The vorticity at which a superconducting disc nucleates in a non-uniform field

The linearized Ginzburg–Landau operator H = (−i∇ − A)² + 4r² acts on the continuum disc r < 1, with ∂ψ/∂r = 0 at r = 1. The field is B = 8r², so A_φ = 2r³. Which angular factor e^(imφ) has the lowest level E, and what is E?

Bounds are rounded outwards (lower ones down, upper ones up). Gaps come from the printed numbers.

The enclosed flux is Φ = 2r⁴ quanta, and sector m has the potential (m − Φ)²/r² + 4r². Since 0 ≤ Φ ≤ 2, any m < 0 or m > 2 has a higher potential everywhere than the nearer of those two, and can't be lowest. Put x = r² and write the radial function as r^|m| f(x). For f > 0 obeying the boundary conditions, a sector's lowest level lies within the range of Hf/f (Barta). When its numerator and denominator are expanded in x^j(1 − x)^(n − j), with n the larger degree, Hf/f is a weighted mean of the ratios of their coefficients. Numerical solutions suggest separating the sectors at 3.9.

m = 0: Hf = −4x f″ − 4f′ + (4x + 4x³)f, with f′(1) = 0.
  f = 5 − 4x + 2x², f′ = −4 + 4x,
  Hf/f = (16 − 12x − 16x² + 28x³ − 16x⁴ + 8x⁵)/(5 − 4x + 2x²).
The ratios are 16/5 ≈ 3.20, 68/21 ≈ 3.24, 96/36 ≈ 2.67, 68/32 ≈ 2.13, 24/15 ≈ 1.60, 8/3 ≈ 2.67, all below 3.9.

m = 1: Hf = −4x f″ − 8f′ + 4x³ f, with f′(1) = −½f(1).
  f = 4 − 3x + x², f′ = −3 + 2x,
  Hf/f = (24 − 24x + 16x³ − 12x⁴ + 4x⁵)/(4 − 3x + x²).
The ratios are 24/4 ≈ 6.00, 96/17 ≈ 5.65, 144/29 ≈ 4.97, 112/25 ≈ 4.48, 44/11 ≈ 4.00, 8/2 ≈ 4.00, all above 3.9.

m = 2: Hf = −4x f″ − 12f′ − (4x − 4x³)f, with f′(1) = −f(1).
  f = 2 − x, f′ = −1,
  Hf/f = (12 − 8x + 4x² + 8x³ − 4x⁴)/(2 − x).
The ratios are 12/2 ≈ 6.00, 40/7 ≈ 5.71, 52/9 ≈ 5.78, 40/5 ≈ 8.00, 12/1 ≈ 12.00, all above 3.9.

So the ground state has m = 0. Polynomials fitted to flatten Hf/f about the numerical energies, checked exactly, for it and for m = 1, which lies about 1.98 higher:
degree | E ≥ | E ≤ | m = 1 level ≥ | ≤ | E's gap/splitting | seconds
3 | 2.56 | 2.88 | 4.662 | 4.732 | 0.16 | 0.01
4 | 2.711 | 2.738 | 4.690 | 4.710 | 0.014 | 0.01
6 | 2.72345 | 2.72408 | 4.70001 | 4.70027 | 3.2e-4 | 0.02
8 | 2.7237593 | 2.7237673 | 4.70014174 | 4.70014237 | 4.0e-6 | 0.03

The candidate sectors' lowest levels are about 2.724 (m = 0), 4.700 (m = 1) and 8.218 (m = 2).

The lowest sector as B is scaled:
factor | m | lower | upper
0.3 | 0 | 1.9914 | 1.9915
0.55 | 0 | 2.1704 | 2.1705
0.85 | 0 | 2.5098 | 2.5099
1 | 0 | 2.7237 | 2.7238
1.1 | 0 | 2.8804 | 2.8805